Lower bounds from smaller clusters, for a negative biexciton with hole mass 1 and electron mass 8

Five point charges move in continuous three-dimensional space, with H = Σ pᵢ²/2mᵢ + Σᵢ<ⱼ qᵢqⱼ/rᵢⱼ and ħ = 1. Particles 1 to 5 have charges −1, −1, −1, +1, +1 and masses 8, 8, 8, 1, 1. E is the bottom of the spectrum, at zero total momentum. No exclusion principle is imposed, as if identical particles were bosons or all had different internal states. Labels such as 14 name groups of particles. Bound E by splitting H.

Bounds are rounded outwards (lower ones down, upper ones up). Gaps, and percentages of them, come from the printed numbers.

If H is split into pieces, E is at least the sum of their ground energies. An attraction −g/r with kinetic energy νk²/2, where the momentum k is conjugate to the separation, has the ground energy −g²/(2ν). An isolated pair has ν = 1/mᵢ + 1/mⱼ:
attracting pairs | g | ν | energy alone
14, 15, 24, 25, 34, 35 | 1 | 1.125 | −4/9

Drop the repulsions (12, 13, 23, 45) and divide each particle's kinetic energy equally among its attractions. Rounded down, the pairs get ν₁₄ = ν₁₅ = ν₂₄ = ν₂₅ = ν₃₄ = ν₃₅ = 0.3958, so E ≥ −½[6 × 1/0.3958] ≥ −7.5796. Tuning the shares was found to gain under 1%.

At zero total momentum p₁ can be eliminated, and any combination Σcₙpₙ with cⱼ − cᵢ = 1 (and c₁ = 0) is conjugate to the separation of i and j. A semidefinite program picks
k₁₄ = 0.331p₂ + 0.331p₃ + p₄ + 0.236p₅, ν₁₄ = 0.57
k₁₅ = 0.331p₂ + 0.331p₃ + 0.236p₄ + p₅, ν₁₅ = 0.57
k₂₄ = −0.331p₂ + 0.669p₄ − 0.095p₅, ν₂₄ = 0.57
k₂₅ = −0.331p₂ − 0.095p₄ + 0.669p₅, ν₂₅ = 0.57
k₃₄ = −0.331p₃ + 0.669p₄ − 0.095p₅, ν₃₄ = 0.57
k₃₅ = −0.331p₃ − 0.095p₄ + 0.669p₅, ν₃₅ = 0.57
To three decimals, Σνk² is 0.25p₂² + 0.25p₃² + 1.122p₄² + 1.122p₅² + 0.25p₂·p₃ + 0.25p₂·p₄ + 0.25p₂·p₅ + 0.25p₃·p₄ + 0.25p₃·p₅ + 0.248p₄·p₅, and twice the kinetic energy is 0.25p₂² + 0.25p₃² + 1.125p₄² + 1.125p₅² + 0.25p₂·p₃ + 0.25p₂·p₄ + 0.25p₂·p₅ + 0.25p₃·p₄ + 0.25p₃·p₅ + 0.25p₄·p₅. Unrounded, the latter minus the former is positive semidefinite. So E ≥ −½[6 × 1/0.57] ≥ −5.2632.

A triple can also keep part of a repulsion. Each takes a positive part of the kinetic form, which fixes its three ν (rounded here, with their shares of the isolated values; the rest of each is spent in triples that lack that pair). Its energy is at least inf (hφ)/φ for its Hamiltonian h and any φ > 0 (Barta). Here log φ is a polynomial of 255 terms in compactified distances, and Bernstein expansions verify the infimum. With optimized shares:
145 (and likewise 245, 345): potential −0.18/r₁₄ − 0.18/r₁₅ + (1/3)/r₄₅, with ν₁₄ = 0.1447 (13%), ν₁₅ = 0.1447 (13%), ν₄₅ < 0.0001. Its pair 14 alone would have −0.1120, and the triple is above −0.11213.
124 (and likewise 125, 134, 135, 234, 235): potential −0.41/r₁₄ − 0.41/r₂₄ + 0.5/r₁₂, with ν₁₄ = 0.3685 (33%), ν₂₄ = 0.3685 (33%), ν₁₂ = 0.0009 (0.36%). Its pair 14 alone would have −0.2281, and the triple is above −0.22950.
So E ≥ −3 × 0.11213 − 6 × 0.22950 ≥ −1.7134.

From above, 300 correlated Gaussians give E ≤ −1.0409, in ball arithmetic. Relative to that energy:
pieces | E ≥ | gap | seconds
pairs, equal shares | −7.5796 | 628% | –
pairs, mixed momenta | −5.2632 | 406% | 0.02
triples | −1.7134 | 65% | 44
Thus −1.7134 ≤ E ≤ −1.0409, from the row for triples. Triples close 84% of the gap that pairs leave.

The rest is uncertified. The triples' own trial energies add up to −1.7047, so up to about 1.3% of their gap comes from bounding them, and the rest from the splitting. With the repulsions dropped, the best triples would give about −5.03. In the Gaussian state the repulsion is 1.21 (12, 13, 23) and 0.445 (45), or 39% of the pairs' gap of 4.2223. Each triple's mean in that state exceeds its bound. The last column is the loss, relative to |E|, of the best splitting without that triple and its copies.
triple | mean | excess, over all copies | loss without it
145 (×3) | −0.01458 | 0.29265 | 23%
124 (×6) | −0.16620 | 0.37980 | 230%

The relaxations' optimal ⟨1/r⟩, beside the Gaussian state's:
pairs | coupling | pairs' optimum | triples' optimum | Gaussians
12, 13, 23 | +1 | dropped | 0.11 | 0.403
14, 15, 24, 25, 34, 35 | −1 | 1.75 | 0.62 | 0.623
45 | +1 | dropped | under 0.003 | 0.445